An off-centre donor in a parabolic wire

The confinement has ω_x = 1 and ω_y = 1. In effective atomic units and without spin, H = ½p² + ½(x − 0.5)² + ½y² − 1/r. Enclose E, the lowest level with even parity under y → −y and even parity under z → −z, in the 3D continuum.

Bounds, including intermediate ones, are rounded outwards (lower ones down, upper ones up). Gaps and percentages come from the printed numbers.

Expanded, H = H₀ − 1/r with H₀ = ½p² + ½ρ² − ½x + 0.125, where ρ² = x² + y². Its normal modes have Ω = 1 along x; Ω = 1 along y, and motion along z is free. So its spectrum in the sector starts at E₀ = 1.

Dropping the harmonic terms leaves the Coulomb level n = 1, so E ≥ −1/2. Giving 0.36p² to the attraction puts its level n = 1 at −0.5/0.72. Then H₀ − 0.36p² starts at 1·√0.28 ≥ 0.5291. Together, E ≥ −0.1654. From above, the trial function e^(−λr) with nℓ, abs(m) = 1s, 0 has ⟨H⟩ = 0.5λ² − λ + 0.125 + 1/λ², and λ = 1.5 gives E ≤ 0.1945.

To prove E ≥ ε, show that H − ε has no negative eigenvalue. For a share t of the kinetic energy, write H − ε = [t(p² + λ²)/2 − 1/r] + W. The bracket is diagonal in the Sturmians, which are Coulomb functions with the common exponent λ and ⟨1/r⟩ = 1. Its entries are tλn − 1, with n = radial nodes + ℓ + 1, so only the first few are negative. If W ≥ 0, then W ≥ WP(PWP)⁻¹PW for any projector P (Aronszajn), and with P on a few Sturmians that leaves a finite matrix. For one function φ, with w = ⟨s, Wφ⟩ on each Sturmian s, the determinant changes sign, so that one negative eigenvalue is lifted, if ⟨φ, Wφ⟩ + Σw²/(tλn − 1) < 0. Sturmians left out of a table have w = 0.

Take t = 0.456, λ = 1.8 and ε = −0.004. Then H₀ − 0.228p² starts at 1·√0.544 ≥ 0.73756. That is at least ε + tλ²/2 = 0.73472, so W ≥ 0. For the single Sturmian φ with nℓ, abs(m) = 1s, 0,
  Wφ = [0.9792/r − 1.491 + ½ρ² − ½x]φ.
The table has each operator's element between s and φ at λ = 1. By scaling, w is their sum with the weights −1.491/1.8 ≈ −0.82833, 0.5/1.8³ ≈ 0.085734 and −0.5/1.8² ≈ −0.15432, plus 0.9792 for s = φ.
s (nℓ, abs(m)) | overlap | ρ² | x | w | tλn − 1 | w²/(tλn − 1)
1s, 0 | 1 | 2 | 0 | 0.3223 | −0.1792 | −0.5797
2s, 0 | −√2/2 | −3√2 | 0 | 0.2220 | 0.6416 | 0.07681
2p, 1 | 0 | 0 | −√2 | 0.2182 | 0.6416 | 0.07421
3s, 0 | 0 | 2√3 | 0 | 0.2970 | 1.4624 | 0.06032
3p, 1 | 0 | 0 | √2/2 | −0.1091 | 1.4624 | 0.008139
3d, 0 | 0 | −√6 | 0 | −0.2100 | 1.4624 | 0.03016
4s, 0 | 0 | −1 | 0 | −0.08573 | 2.2832 | 0.0032
4d, 0 | 0 | 1 | 0 | 0.08573 | 2.2832 | 0.0032
The last column and ⟨φ, Wφ⟩ = 0.3223 add up to −0.0014 < 0. That lifts the bracket's only negative entry, so E ≥ −0.004.

A mixture φ = Σ c·s does better, at t = 0.37, λ = 2 and ε = 0.023. Then H₀ − 0.185p² starts at 1·√0.63 ≥ 0.79372. That covers ε + tλ²/2 = 0.763. With ⟨X⟩ for ⟨s, Xφ⟩ at λ = 2,
  w = ⟨s, Wφ⟩ = 1.26·n·c − 1.898⟨1⟩ + 0.5⟨ρ²⟩ − 0.5⟨x⟩.
s (nℓ, abs(m)) | c | ⟨1⟩ | ⟨ρ²⟩ | ⟨x⟩ | w | tλn − 1 | w²/(tλn − 1)
1s, 0 | 20 | 11.414 | 6.3821 | 0.70711 | 6.374 | −0.26 | −156.3
2s, 0 | −4 | −10.459 | −14.075 | −1.5000 | 3.484 | 0.48 | 25.29
2p, 1 | −2 | −2.000 | −3.000 | −9.026 | 1.769 | 0.48 | 6.520
3s, 0 | −1 | 0.949490 | 10.9404 | 1.22474 | −0.7243 | 1.22 | 0.43
3p, 1 | 0 | 1.000 | 4.500 | 5.049 | −2.173 | 1.22 | 3.870
3d, 2 | 0 | 0 | 0 | 1.500 | −0.7500 | 1.22 | 0.46
3d, 0 | 1 | 1.500 | −6.186 | −0.8660 | −1.727 | 1.22 | 2.445
4s, 0 | 0 | 0.8660 | −0.6213 | −0.3536 | −1.778 | 1.96 | 1.613
4p, 1 | 0 | 0 | −2.846 | 0.7661 | −1.806 | 1.96 | 1.664
4d, 2 | 0 | 0 | 0 | −0.6124 | 0.3062 | 1.96 | 0.048
4d, 0 | 0 | −0.6124 | 0.4332 | 0.3536 | 1.202 | 1.96 | 0.74
4f, 1 | 0 | 0 | 1.549 | −1.342 | 1.446 | 1.96 | 1.1
5s, 0 | 0 | 0 | −2.976 | 0 | −1.488 | 2.7 | 0.82
5p, 1 | 0 | 0 | 0.6708 | −0.7815 | 0.7262 | 2.7 | 0.20
5d, 0 | 0 | 0 | 2.744 | 0 | 1.372 | 2.7 | 0.70
5f, 1 | 0 | 0 | −0.5477 | 0.4743 | −0.5110 | 2.7 | 0.097
5g, 0 | 0 | 0 | −2.196 | 0 | −1.098 | 2.7 | 0.45
6s, 0 | 0 | 0 | 1.009 | 0 | 0.5045 | 3.44 | 0.074
6d, 0 | 0 | 0 | −0.9955 | 0 | −0.4978 | 3.44 | 0.072
6g, 0 | 0 | 0 | 0.6944 | 0 | 0.3472 | 3.44 | 0.035
Here Σ cw = 109.0 and the last column sums to −109.7. Their total is negative, so E ≥ 0.023.

Now P takes all Sturmians with n ≤ N. The upper bound is Rayleigh–Ritz's in the same shells, with its own λ, and both are checked in interval arithmetic.
N | functions | λ | t | lower | upper | gap/binding | seconds, given λ
1 | 1 | 1.8 | 0.456 | −0.004 | 0.20 | 0.21 | 0.01
2 | 3 | 2.4 | 0.288 | 0.012 | 0.097 | 0.089 | 0.02
3 | 7 | 2 | 0.378 | 0.031 | 0.061 | 0.031 | 0.02
5 | 22 | 2 | 0.374 | 0.0406 | 0.0441 | 0.0037 | 0.02
7 | 50 | 3 | 0.19 | 0.04238 | 0.04279 | 4.3e-4 | 0.02
10 | 125 | 2.5 | 0.26 | 0.042635 | 0.0426505 | 1.6e-5 | 0.05
14 | 308 | 3 | 0.19 | 0.04264576 | 0.04264610 | 3.6e-7 | 0.2
The binding energy obeys 0.95735390 ≤ E₀ − E ≤ 0.95735424, and relative gaps use its lower end. The earlier lower bounds fall short of the best upper one by 57% (free atom), 22% (shared kinetic energy), 4.9% (one-function projection) and 2.1% (mixture).

Perturbation theory from −1/2 adds 1.125 at first order, and −43/12 (ℓ = 0), −0.5625 (ℓ = 1) and −5/6 (ℓ = 2) at second order. Its total, −4.35, is below the best lower bound by 459% of the binding energy.

Keeping only the lowest angular momenta, at N = 10 and the same λ, with t searched afresh:
max ℓ | its weight in ψ at N = 14 (uncertified) | lower | upper
0 | 0.9401 | −0.003 | 0.134
1 | 0.0395 | 0.029 | 0.073
2 | 0.0177 | 0.0393 | 0.0488
3 | 0.0017 | 0.0415 | 0.0448
4 | 7.4e-4 | 0.04224 | 0.04326

The best Ritz function's moments (uncertified), with the first trial's in brackets, are ⟨1/r⟩ ≈ 1.34 (1.50), ⟨x²⟩ ≈ 0.424 (0.444), ⟨y²⟩ ≈ 0.348 (0.444), ⟨z²⟩ ≈ 0.636 (0.444) and ⟨x⟩ ≈ 0.247 (0).

Varying a factor on the confining frequencies:
factor | E₀ | binding at least | at most
0.3 | 0.3 | 0.71827 | 0.71828
0.7 | 0.7 | 0.87861 | 0.87871
1 | 1 | 0.95735 | 0.95736
1.4 | 1.4 | 1.03253 | 1.03254

The sector's lowest level of H + gx is concave in g, and its slope is the mean ⟨x⟩. So the chords between lower bounds at ±g and E ≤ 0.04264610 enclose that mean.
g | lower at g | lower at −g | mean ≥ | ≤
0.1 | 0.06465377 | 0.01518031 | 0.220 | 0.275
0.01 | 0.04508682 | 0.04015012 | 0.2440 | 0.2496
0.002 | 0.04313832 | 0.04215102 | 0.2461 | 0.2476